Ground state of 7 particles with the Yukawa repulsion exp(−2r)/r on a spherical cap

7 identical classical particles lie on the part z ≥ 1/2 of the sphere ρ² + z² = 1 (ρ is the distance from the z axis). Each of the 21 pairs adds v = exp(−2r)/r, with r the straight-line distance. Enclose the lowest energy E₀ over all configurations.

Bounds, including the cost of any other n, are rounded outwards (lower ones down, upper ones up). Gaps come from the printed bounds.

The tangent in r² at r = 1.32 gives v ≥ 0.15245 − 0.05647r² (rounded outwards). All points lie in a ball of squared radius 0.75, so Σ_pairs r² ≤ 36.75, and E₀ ≥ 1.12. A regular 7-gon at ρ = 0.86 has the distances 0.746, 1.345, 1.677. Unrounded, they give v = 0.3012, 0.05050, 0.02084, so E₀ ≤ 2.608.

The best of 600 numerical descents (point group C6v), with its particles grouped by place on the meridian, and with distances and energies from the unrounded positions:
particles | ρ | z | azimuths φ (°) | nearest r | Σv within
1 | 0 | 1 | – | 1 | 0
6 | 0.866 | 0.5 | 0 60 120 180 240 300 | 0.866 | 1.4791095
Pairs between rows add 0.8120117. The total, verified and rounded up, gives E₀ ≤ 2.291122.

Let K(x, x′) = Σ_m K_m(s, s′) cos m(φ − φ′), s being the place on the meridian. If each K_m is a positive semidefinite form in a few functions of s, then Σ_ij K, with i = j included, is a sum of squares. Subtracting it and sharing the one-body terms among the pairs gives E₀ ≥ 21 min [v − 2K(x, x′) + W(x) + W(x′)] with W = −K(x, x)/6. With functions adapted to the trial configuration above, a semidefinite program picks K at sampled positions, and the minimum is then bounded rigorously on small cells that cover all positions. Its dual, the relaxed optimum, is a pair distribution that no configuration need have. The table gives its (uncertified) particle count and mean z in zones cut midway between the rows above, omitting zones with under 0.01 and merging neighbours whose means nearly coincide. Gaps are relative to 7a|v′(a)| = 3.91, with a = 0.866 the median nearest distance.
functions for m = 0, 1, … | relaxed optimum | lower bound | gap | seconds
3 1 | 7 at 0.5 | 1.12 | 30% | 6.8
3 2 1 1 | 1 at 1, 6 at 0.5 | 2.2173 | 1.9% | 7.2
4 3 2 2 1 1 | 1 at 1, 6 at 0.5 | 2.291039 | 0.0021% | 6.5

A harmonic costs nothing on a thin ring where its own sum vanishes. On the trial's largest row, the unrounded angles give Σ_ij cos m(φ − φ′) = 0 for m = 1 to 5. Most of the best kernel's gap of 8.3×10⁻⁵ is lost in passing from sampled positions to whole cells.

The number n of particles with z > cos(π/6) ≈ 0.866 is 1 in the trial and 1 in the best kernel's relaxed optimum. Once n is fixed, pairs with two, one or no particles there can have separate minima. For n = 1 a new kernel gives 6 × 0.124519907 + 15 × 0.102928221 ≥ 2.291042. One more kernel is made for n = 0 and one for n = 2 to 7 together (20 s in all), and each n takes the best bound from any kernel, the earlier ones included:
n | E, at least
0 | 2.541756
1 | 2.291042
2 | 2.623348
3 | 2.965499
4 to 7 | 3.258512
Every ground state thus has n = 1, and any other n costs at least 0.25 more. In all, 2.291042 ≤ E₀ ≤ 2.291122, a gap of 0.0020% against the tangent's 30%.